Searching for the best lower bound from a fixed number of operators: 8 electrons in 6 orbitals of the guanidinium ion

The guanidinium ion (CH₆N₃⁺, SMILES NC(N)=[NH2+], with its heavy atoms numbered from the left). Bond lengths in Å: N1–C, C–N3, C–N4 1.33; N1–H6 1.01. We keep 8 electrons in 6 localized RHF/6-31G* orbitals, and freeze the other 24. Filled in the mean field: 1 = σ(N1–H6), 2 = π(N1–C), 3 = π(C–N3), 4 = π(C–N4). Empty: 5 = p(N1) − p(C) + p(N3) + p(N4), 6 = σ*(N1–H6).

Let a_p and b_p remove an up and a down electron from orbital p, and E_pq = a_p†a_q + b_p†b_q. Then H = Σ h_pq E_pq + ½ Σ (pq|rs) (E_pq E_rs − δ_qr E_ps) is defined by these rounded integrals, with h_pq = h_qp and (pq|rs) = (qp|rs) = (rs|pq). Any others are set to zero. That can drop small repulsion integrals, apart from their mean field, which we add to h. With that and the rounding, this H is only a model of the active space. Energies are in millihartree.
h11 = −3716, h22 = −3312, h33 = −2736, h44 = −2680, h55 = −2677, h66 = −2554, h16 = −366, h23 = −92, h24 = −68, h25 = −123, h34 = −92, h35 = 123, h45 = 139
(11|11) = 781, (11|22) = 535, (11|33) = 225, (11|44) = 197, (11|55) = 317, (11|66) = 686, (22|22) = 601, (22|33) = 248, (22|44) = 248, (22|55) = 386, (22|66) = 480, (33|33) = 601, (33|44) = 248, (33|55) = 386, (33|66) = 213, (44|44) = 601, (44|55) = 386, (44|66) = 188, (55|55) = 506, (55|66) = 293, (66|66) = 675
(12|12) = 44, (16|16) = 167, (25|25) = 69, (26|26) = 20, (35|35) = 69, (45|45) = 69
(11|16) = 60, (11|24) = −12, (11|25) = 104, (11|35) = −29, (11|45) = −37, (22|16) = 125, (22|25) = 92, (22|34) = 15, (22|35) = −47, (22|45) = −47, (33|16) = 13, (33|24) = 15, (33|25) = −47, (33|35) = 92, (33|45) = −47, (44|16) = 26, (44|23) = 15, (44|25) = −47, (44|35) = −47, (44|45) = 92, (55|16) = 56, (55|23) = 20, (55|24) = 20, (55|25) = −48, (55|34) = 20, (55|35) = −48, (55|45) = −48, (66|25) = 90, (66|35) = −25, (66|45) = −32
(12|15) = 19, (12|26) = 25, (12|56) = 13, (16|25) = 38, (16|35) = −12, (23|25) = −14, (23|35) = −14, (24|25) = −14, (24|45) = −14, (34|35) = −14, (34|45) = −14

E₀ is the lowest energy of this finite-basis H for 8 electrons with total spin 0. ⟨H⟩ is linear in the moments γ_pq = ⟨E_pq⟩ and Γ(pq|rs) = ⟨E_pq E_rs⟩ − δ_qr γ_ps, the spin-free one- and two-electron reduced density matrices (RDMs). As H is real, we can take the state to be real, with γ_pq = γ_qp and Γ(pq|rs) = Γ(rs|pq) = Γ(qp|sr). Minimizing ⟨H⟩ over all values of the moments that meet a chosen set of necessary conditions is a semidefinite program, and gives a lower bound (the variational 2-RDM method, or bootstrap).

Our operators are the excitations E_pq, the triplet excitations M_pq = √6 b_p†a_q, the singlet pairs S_pq = b_q a_p + b_p a_q, the triplet pairs T_pq = √6 a_q a_p, the hole pairs S† and T†, and c_p = √2 a_p and c†. The square roots only clear fractions. Averaging a state over all directions of its spin leaves γ and Γ unchanged, so we always do so, for trial states too. Then γ and Γ determine the averages of our operators' products. Normal ordering gives
⟨E_pq†E_rs⟩ = δ_pr γ_qs + Γ(qp|rs)
⟨M_pq†M_rs⟩ = 3δ_pr γ_qs − Γ(qp|rs) − 2Γ(qs|rp)
⟨S_pq†S_rs⟩ = Γ(pr|qs) + Γ(ps|qr)
For holes, add 2δ_pq w_rs + 2δ_rs w_pq − δ_ps w_rq − δ_rq w_ps to each Γ(pq|rs), where w = δ − γ.

The N-representability conditions that we impose are:
- Sum rules, two for the number of electrons and one for the total spin: Σ γ_pp = 8, Σ_r Γ(pq|rr) = 7γ_pq and Σ_r Γ(pr|rq) = −2γ_pq.
- Box bounds: 0 ≤ γ_pp ≤ 2, 0 ≤ Γ(pp|qq) ≤ 4, and any other γ is within ±1 and Γ within ±2.
- ⟨A†A⟩ ≥ 0 for each single operator A above.
- The square O†O has ⟨O†O⟩ ≥ 0 for every real combination O of the operators in a chosen basis, so that their moment matrix ⟨A†B⟩ is positive semidefinite. It has a block for each type of operator, and the constant 1 counts as type E. Complete blocks give the P (S, T), Q (S†, T†) and G (E, M) conditions.

This H is small enough to diagonalize, so we do that first. To make a trial state, we take the main kets of the exact lowest state, and optimize and round their amplitudes. This trial state, which we don't normalize, gives an upper bound. In its kets, pq creates the singlet pair a_p†b_q† + a_q†b_p†, and pp creates a_p†b_p†.
ψ = 500|11 22 33 44⟩ − 41|22 33 44 66⟩ − 29|11 22 44 55⟩ − 29|11 33 44 55⟩ − 28|11 22 33 55⟩ − 11|16 25 33 44⟩ − 6|11 25 33 44⟩ − 5|11 33 44 66⟩ + 4|16 22 35 44⟩ − 3|11 22 33 45⟩ − 3|11 22 35 44⟩ + 3|33 44 55 66⟩ + 2|16 22 44 55⟩ − 2|16 33 44 55⟩ + 2|22 33 55 66⟩ + 2|22 44 55 66⟩
Its energy is U ≈ −15617.262, and its correlation energy, counted from its first ket, is 29. The orbitals hold 1.98, 1.99, 1.99, 1.99, 0.02 and 0.02 electrons, each rounded separately. By the gap we mean U minus the lower bound, and by a gain or loss a rise or fall of the lower bound. We also solve with complete blocks beforehand, and use that bound and E₀ to judge our progress and decide when to stop.

We start with the operators that come nearest to annihilating ψ, those whose ⟨A†A⟩ in ψ is under 0.5 times its average over all states with this number and spin:
Block E: all but the constant, E11, E22, E33, E44, E51, E52, E53, E54, E61, E62, E63 and E64
Block M: all but M51, M52, M53, M54, M61, M62, M63 and M64
Block S: S15, S16, S25, S26, S35, S36, S45, S46, S55, S56, S66
Block S†: all but S55†, S56† and S66†
Block T: all but T12, T13, T14, T23, T24 and T34
Block T†: all but T56†
Block c: c5, c6
Block c†: all but c5† and c6†
The bound is then −16598.

We may add 10 operators, and want the smallest gap. We first choose them greedily. At each step we look for single operators or small groups that would rule out the current minimizer, and shortlist them, mainly by cheap estimates that use ψ. We try each candidate by solving again, and keep the one that raises the bound most per operator. Those that we show or work through are picked afterwards: the winner, and a sample that favours large gains and violations. Choices are made before rounding, and ties or very near ties are broken arbitrarily. Gains, losses and computed bounds follow from the rounded gaps, so a very small gain or loss shows as zero. Moments, matrix entries, weights and other diagnostics are each rounded from unrounded values, so they can disagree in the last digits, or show as zero when small. Numbers are computed in floating point unless they are called proved. Proved bounds are rounded outwards, and the windows between them come from the printed numbers, as do percentages. By the minimizer we mean the optimal moments, taken near their analytic centre if they aren't unique.

In tables, O combines the new operators, and perhaps some already in the basis, so that its square has a negative average at the minimizer.

Steps 1 to 5, showing only what we keep:
step | gap | add | O | ⟨O†O⟩ | in ψ | gain
1 | 981 | E61 | E16 + E25 + E61 | −6.0 | 1.5 | 503
2 | 478 | S55† | S22† + S33† + S55† | −12 | 3.1 | 410
3 | 67.7 | S66† | S22† + 0.6 S66† | −3.3 | 1.4 | 48.1
4 | 19.58 | E52 | E16 + 0.2 E52 + 0.1 E61 | −0.047 | 0.050 | 10.12
5 | 9.46 | S11 | S66 + 0.1 S11 | −0.037 | 0.0017 | 1.77

The dual solution is a certificate: it writes ⟨H⟩ as the bound plus nonnegative terms, such as weighted squares. A term's slack is its value in ψ, so the slacks add up to the gap and show where the bound, or ψ, falls short. In a tight certificate, an operator's square can therefore have a large weight only if the operator nearly annihilates ψ. A certificate's split into squares isn't unique, so squares that we quote in different places can come from different splits.

Step 6. The gap is 7.69. We try 28 candidates.
Slack in each block or other part of the certificate, leaving out any that rounds to zero: E 3.1, M 2.1, S 0.3, S† 2.0, T† 0.2.
Terms with most slack, taking at most one from each block: the square of E16 + 0.62 E25 − 0.53 E35 + 0.17 E61 + … with weight 164 has 2.1; the square of M56 − 0.47 M36 − 0.43 M26 + 0.42 M21 + … with weight 36 has 1.2.
As a check, we then solve for each operator not yet in block E, with these gains: the constant → 0.05; E11 → 0.07; E22 → 0.07; E33 → 0.04; E44 → 0.04; E51 → 0.00; E53 → 1.96; E54 → 0.02; E62 → 0.09; E63 → 0.00; E64 → 0.00.
And for each not yet in block M: M51 → 0.01; M52 → 0.76; M53 → 0.21; M54 → 0.07; M61 → 0.00; M62 → 0.01; M63 → 0.00; M64 → 0.00.
And for each not yet in block S: S12 → 0.00; S13 → 0.00; S14 → 0.00; S22 → 0.49; S23 → 0.01; S24 → 0.00; S33 → 0.49; S34 → 0.00; S44 → 0.20.
The same check in blocks S† and T† gives only gains that round to zero.
The best of these is also the best of our candidates. We keep E53. To see why E35 and E53 go together, note that E35|11 22 44 55⟩ = E53|11 22 33 44⟩. These kets have amplitudes −29 and 500 in ψ, so they cancel in E35 + 0.058 E53. Its square averages to 0.00072 in ψ, against 0.0073 for E35 alone.

If a square averages to −v at the minimizer, forcing it up to zero should raise the bound by about kv²/2, where k is its stiffness. A new operator often gains more than that, since it allows other squares too. One extra solve gives the stiffness of every square: 1/k = gᵀ(∇²Φ)⁻¹g, where g is the gradient of that average with respect to the independent moments, and Φ = −μ Σ log det is the interior-point solver's barrier, summed over the blocks and scalar inequalities, at the central path's point with μ = gap/200.

Step 7. The gap is 5.73. We try 29 candidates, and show 10.
Slack by part: E 1.9, M 1.5, S 0.5, S† 1.7, T† 0.1.
Terms with most slack: the square of E25 − 0.42 E55 + 0.26 E66 + 0.08 E52 + … with weight 96 has 1.0; the square of S12† + 0.62 S26† + 0.27 S15† + 0.12 S36† + … with weight 139 has 0.8; the square of M56 + 0.69 M21 − 0.45 M26 − 0.31 M36 + … with weight 25 has 0.7.
(a) The minimizer has Γ(55|66) = 0.029 (0.003 in ψ) and Γ(33|66) = 0.044 (0.031 in ψ). For A = E66, B = E11, C = E33 and D = E55,
⟨A†A⟩ = γ66 + Γ(66|66) = 0.0427
⟨A†B⟩ = Γ(11|66) = 0.0053, ⟨B†B⟩ = γ11 + Γ(11|11) = 3.950
⟨A†C⟩ = Γ(33|66) = 0.0437, ⟨B†C⟩ = Γ(11|33) = 3.9406, ⟨C†C⟩ = γ33 + Γ(33|33) = 3.982
⟨A†D⟩ = Γ(55|66) = 0.0290, ⟨B†D⟩ = Γ(11|55) = 0.0518, ⟨C†D⟩ = Γ(33|55) = 0.0461, ⟨D†D⟩ = γ55 + Γ(55|55) = 0.043
So O = A + 0.7B − 0.7C − 0.7D has ⟨O†O⟩ = −0.011, against 0.016 in ψ.
Adding E11 and E33 would give the enlarged matrix the lowest eigenvalue −0.013, whose eigenvector's square has stiffness 27000, which suggests a gain of 2.3. They gain 2.49, and separately they gain 0.32 and 0.21.
(b) The minimizer has Γ(25|25) = −0.162 (−0.11 in ψ; coefficient 69 in ⟨H⟩, counting every term with this moment), Γ(55|55) = 0.012 (0.020 in ψ), Γ(22|22) = 1.98, Γ(23|23) = 0.01, Γ(33|33) = 1.99 and Γ(35|35) = −0.130. For O = S55 + 0.1 S22 + 0.06 S33,
⟨O†O⟩ = 2Γ(55|55) + 0.02Γ(22|22) + 0.0072Γ(33|33) + 0.4Γ(25|25) + 0.24Γ(35|35) + 0.024Γ(23|23) = 0.0240 + 0.0396 + 0.0143 − 0.0648 − 0.0312 + 0.0002 = −0.0179, against 0.020 in ψ.
Adding S22 and S33 would give eigenvalue −0.027 and stiffness 3300, so we expect 1.2. They gain 1.33, and separately they gain 0.57 and 0.37.
Gains from other candidates: E11 → 0.32; E22 → 0.25; M52 → 0.54; S22 → 0.57; S22, S33 and S44 → 2.71; S33 → 0.37; S44 → 0.33; S56† → 0.00.
We keep E11 and E33. Note that E11|11 22 33 44⟩ = E33|11 22 33 44⟩. So this ket of ψ is annihilated by E11 − E33. Its square averages to 0.042 in ψ, against 4.0 for E11 alone. The new certificate has E33 in the square of E25 + 0.6 E66 + 0.59 E11 − 0.58 E33 + …, with weight 120.

Step 8. The gap is 3.24. We try 24 candidates, and show 10.
Terms with most slack: the square of E25 + 0.66 E66 − 0.65 E16 + 0.59 E11 + … with weight 98 has 0.8; the square of S12† + 0.61 S26† + 0.18 S15† + 0.11 S46† + … with weight 119 has 0.5; the square of T26† + 0.67 T15† − 0.62 T12† − 0.26 T36† + … with weight 12 has 0.21.
The minimizer has Γ(15|26) = 0 (0.04 in ψ; coefficient 0 in ⟨H⟩) and γ25 = −0.017 (−0.022 in ψ; coefficient −246 in ⟨H⟩). For A = S12†, B = S15† and C = S56†,
⟨A†A⟩ = 2 − γ11 − γ22 + Γ(11|22) + Γ(12|21) = 0.0033
⟨A†B⟩ = −γ25 + Γ(11|25) + Γ(12|51) = −0.0057, ⟨B†B⟩ = 2 − γ11 − γ55 + Γ(11|55) + Γ(15|51) = 0.013
⟨A†C⟩ = Γ(15|26) + Γ(16|25) = −0.097, ⟨B†C⟩ = −γ16 + Γ(15|56) + Γ(16|55) = 0.00, ⟨C†C⟩ = 2 − γ55 − γ66 + Γ(55|66) + Γ(56|65) = 1.97
So O = A + 0.3B + 0.05C has ⟨O†O⟩ = −0.0037, against 0.0028 in ψ.
Adding S56† would give eigenvalue −0.0042 and stiffness 0.92, so we expect less than 0.01. It gains 0.00. The new minimizer satisfies this square mainly by moving Γ(15|26) from 0 to 0.086.
Other candidates:
add | lowest eigenvector of the enlarged matrix | eigenvalue −v | eigenvector's square in ψ | k | kv²/2 | gain
1 | 0.4 E25 + 0.4 E66 + 0.4 E11 − 0.6 + … | −0.0013 | 0.0012 | 740000 | 0.63 | 0.62
E22 | 0.8 E16 + 0.3 E22 − 0.3 E11 − 0.2 E66 + … | −0.0046 | 0.0017 | 37000 | 0.39 | 0.83
E44 | 0.6 E16 + 0.4 E11 + 0.4 E66 − 0.4 E44 + … | −0.0045 | 0.0017 | 43000 | 0.44 | 0.88
E62 | 0.9 E26 − 0.3 E21 + 0.2 E36 + 0.03 E62 + … | −0.0012 | 0.0028 | 400 | <0.01 | 0.08
M52 | 0.9 M25 + 0.2 M55 − 0.2 M11 − 0.07 M52 + … | −0.0077 | 0.0014 | 170 | 0.01 | 0.17
M52, M61 | 0.8 M25 + 0.5 M16 + 0.1 M55 − 0.09 M11 + … | −0.015 | 0.0041 | 0.072 | <0.01 | 0.18
M53 | 0.8 M35 + 0.4 M22 − 0.2 M66 − 0.05 M53 + … | −0.0019 | 0.0011 | 2300 | <0.01 | 0.06
S22 | 0.9 S66 + 0.4 S55 − 0.1 S16 + 0.05 S22 + … | −0.0055 | 0.0061 | 5100 | 0.08 | 0.16
S22, S44 | 0.8 S55 + 0.6 S66 − 0.2 S25 − 0.1 S16 + … | −0.011 | 0.011 | 2500 | 0.15 | 0.28
We keep E44, which counts the electrons in π(C–N4). Note that E11|11 22 33 44⟩ = E44|11 22 33 44⟩. So this ket of ψ is annihilated by E11 − E44. Its square averages to 0.041 in ψ, against 4.0 for E11 alone. The new certificate has E44 in the square of E25 + 0.82 E11 + 0.71 E66 − 0.41 E44 + 0.18 E35 + …, with weight 118, and its cross terms with E44 supply −18 of the coefficient −94 of Γ(35|44) in ⟨H⟩.

Step 9. The gap is 2.363. We try 23 candidates, and show 7.
Terms with most slack: the square of E25 + 0.77 E11 + 0.73 E66 − 0.48 E55 + … with weight 104 has 0.43; the square of S12† + 0.65 S26† + 0.11 S15† + 0.1 S46† + … with weight 69 has 0.29.
The minimizer has Γ(45|54) = −0.0177 (−0.0159 in ψ; coefficient 69 in ⟨H⟩) and Γ(45|66) = −0.004 (0.000 in ψ; coefficient −64 in ⟨H⟩). For A = E45, B = E66, C = E55 and D = E54,
⟨A†A⟩ = γ55 + Γ(45|54) = 0.00684
⟨A†B⟩ = Γ(45|66) = −0.0038, ⟨B†B⟩ = γ66 + Γ(66|66) = 0.034
⟨A†C⟩ = Γ(45|55) = 0.0009, ⟨B†C⟩ = Γ(55|66) = 0.020, ⟨C†C⟩ = γ55 + Γ(55|55) = 0.041
⟨A†D⟩ = Γ(45|45) = −0.1146, ⟨B†D⟩ = Γ(45|66) = −0.004, ⟨C†D⟩ = γ45 + Γ(45|55) = −0.008, ⟨D†D⟩ = γ44 + Γ(45|54) = 1.98
So O = A + 0.2B − 0.1C + 0.06D has ⟨O†O⟩ = −0.00051, against 0.0017 in ψ.
Adding E54 would give eigenvalue −0.0019 and stiffness 6100, so we expect 0.011. It gains 0.031.
Other candidates:
add | eigenvector | −v | in ψ | k | kv²/2 | gain
1 | 0.7 E16 − 0.2 E66 − 0.1 E11 + 0.6 + … | −0.0010 | 0.00043 | 810000 | 0.41 | 0.480
E62 | 0.8 E26 − 0.3 E21 + 0.3 E15 + 0.022 E62 + … | −0.00083 | 0.0021 | 35 | <0.001 | 0.008
M52 | 0.9 M25 − 0.3 M11 + 0.2 M33 − 0.06 M52 + … | −0.0042 | 0.0020 | 180 | 0.002 | 0.079
M61 | 0.8 M16 − 0.3 M22 + 0.2 M11 − 0.07 M61 + … | −0.0050 | 0.0010 | 2.8 | <0.001 | 0.232
S22 | 0.9 S66 + 0.3 S55 − 0.3 S16 + 0.05 S22 + … | −0.0047 | 0.0048 | 6700 | 0.074 | 0.170
S56† | 0.9 S12† + 0.3 S15† − 0.3 S13† + 0.05 S56† + … | −0.0045 | 0.0030 | 0.67 | <0.001 | 0.001
We keep the constant.

With 10 operators added, the bound is −15619.145 and the gap is 1.883.

Later choices can make earlier ones redundant, so we next try swaps. We take out each of the added operators in turn, try up to 20 likely others in its place, and list the best of them. For up to seven rounds we make the best swap, unless it gains very little. After the first round, a table may show only the best swap and a random sample of the others.

Swap 1. The gap is 1.883.
take out | gap without it | put in | gap then
1 | 2.363 | E22 | 1.883
E11 | 3.22 | E22 | 1.883
E33 | 2.682 | E22 | 1.883
E44 | 2.620 | E22 | 1.883
E52 | 14.19 | M52 | 13.08
E53 | 4.23 | M53 | 3.95
E61 | 13.77 | M52 | 13.67
S11 | 2.537 | M61 | 1.819
S55† | 147.6 | M54 | 15.50
S66† | 44.0 | S22 | 4.55
Without S11, the minimizer has Γ(11|66) = 0.010 (0.003 in ψ). For A = M16 and B = M61,
⟨A†A⟩ = 3γ66 − 2Γ(11|66) − Γ(16|61) = 0.0347
⟨A†B⟩ = −3Γ(16|16) = 0.504, ⟨B†B⟩ = 3γ11 − 2Γ(11|66) − Γ(16|61) = 5.93
So O = A − 0.1B has ⟨O†O⟩ = −0.0068, against 0.0020 in ψ.
We swap S11 for M61.

Swap 2. The gap is 1.819.
Slack by part: E 0.98, M 0.37, S† 0.35, T† 0.12.
take out | gap without it | put in | gap then
1 | 2.248 | E22 | 1.819
E11 | 5.40 | E22 | 1.819
E33 | 2.742 | E22 | 1.819
E44 | 2.640 | E22 | 1.819
E52 | 13.95 | M62 | 12.30
E53 | 4.06 | M52 | 3.77
E61 | 13.75 | S56† | 13.07
M61 | 2.537 | S11 | 1.883
S55† | 147.5 | M54 | 15.09
S66† | 41.7 | E62 | 3.74
These swaps would gain very little, if anything, so we stop.

A greedy search favours the blocks that it has already opened. So for each block that lacks more than 6 operators at the start, we also try filling it first, and using the others only once it stops gaining. In both stages we undo any last steps that gain little per operator. These are the operators picked, with the gap after each:
Block E first: E61 → 478; E52 → 329; E54 → 203.1; E53 → 76.6; E62 → 39.3; E22 and E33 → 35.4; E44 → 33.4; the constant → 32.4; S55† → 14.33.
Block M first: M61 → 659; M51 → 479; M52 → 350; M54 → 225.3; M53 → 98.9; M62 → 50.5; M63 → 48.5; S55† → 30.2; E61 → 15.07; E52 → 9.36.
Block S first: S11 → 660; S22 → 491; S33 → 355; S44 → 218.8; E61 → 33.7; S55† → 20.60; E52 → 8.63; S66† → 4.87; E53 → 3.02; E22 → 2.537.
We also try a beam search, with a tighter shortlist. It extends each basis by only its most promising candidates, and keeps the best four such bases of each size, counting those with equal gaps as one. It picks these, with the gap after each: E61 → 478; S55† → 67.7; S66† → 19.58; E52 → 9.46; E53 → 7.74; E11 and E44 → 4.37; E33 → 3.31; M61 → 2.248; the constant → 1.819.

We can also work downwards, by completing blocks and then repeatedly dropping the new operators that the certificate needs least, until few enough are left:
blocks completed | new operators | gap with them all | left after pruning | gap
all | 47 | 0.832 | 1, E11, E52, E61, S11, S22, S33, S44, S55†, S66† | 4.44
We also try completing block E, but even that doesn't beat the greedy choice, so we don't prune it.

The best choice that we kept is the constant, E11, E33, E44, E52, E53, E61, M61, S55† and S66†, with a gap of 1.819 against the greedy 1.883. It has 9 operators in common with the greedy choice.

Completing every block, which gives all of P, Q and G, would leave a gap of 0.832. Adding the T1 and T2 conditions as well, ⟨O†O + OO†⟩ ≥ 0 for every cubic O, would leave 0.114.

The sum-of-squares certificate for the conditions that we chose, rounded to rational numbers and verified in exact arithmetic, proves E₀ ≥ −15619.081. These are some of its main squares:
weight | operator | slack
540 | E16 − 0.15 E33 − 0.12 E44 + 0.66 + … | 0.15
257 | S44† + 0.2 S45† + 0.13 S33† + 0.07 S23† + … | 0.01
220 | S33† + 0.23 S35† − 0.1 S45† + 0.07 S23† + … | 0.004
172 | S22† + 0.15 S25† − 0.08 S45† + 0.08 S16† + … | 0.17
170 | E66 + 0.93 E11 + 0.6 E25 − 0.76 + … | 0.64
116 | M16 + 0.23 M66 + 0.15 M11 + 0.1 M55 + … | 0.02
Since E16 puts an electron into the nearly full σ(N1–H6), it nearly annihilates ψ, and its square averages to only 0.018 there.

With the trial state, we have proved −15619.081 ≤ E₀ ≤ −15617.261, a window of 1.820, or 6.3% of ψ's correlation energy. Our earlier diagonalization gave E₀ ≈ −15617.370, so the lower bound is off by 1.711 and the upper by 0.109.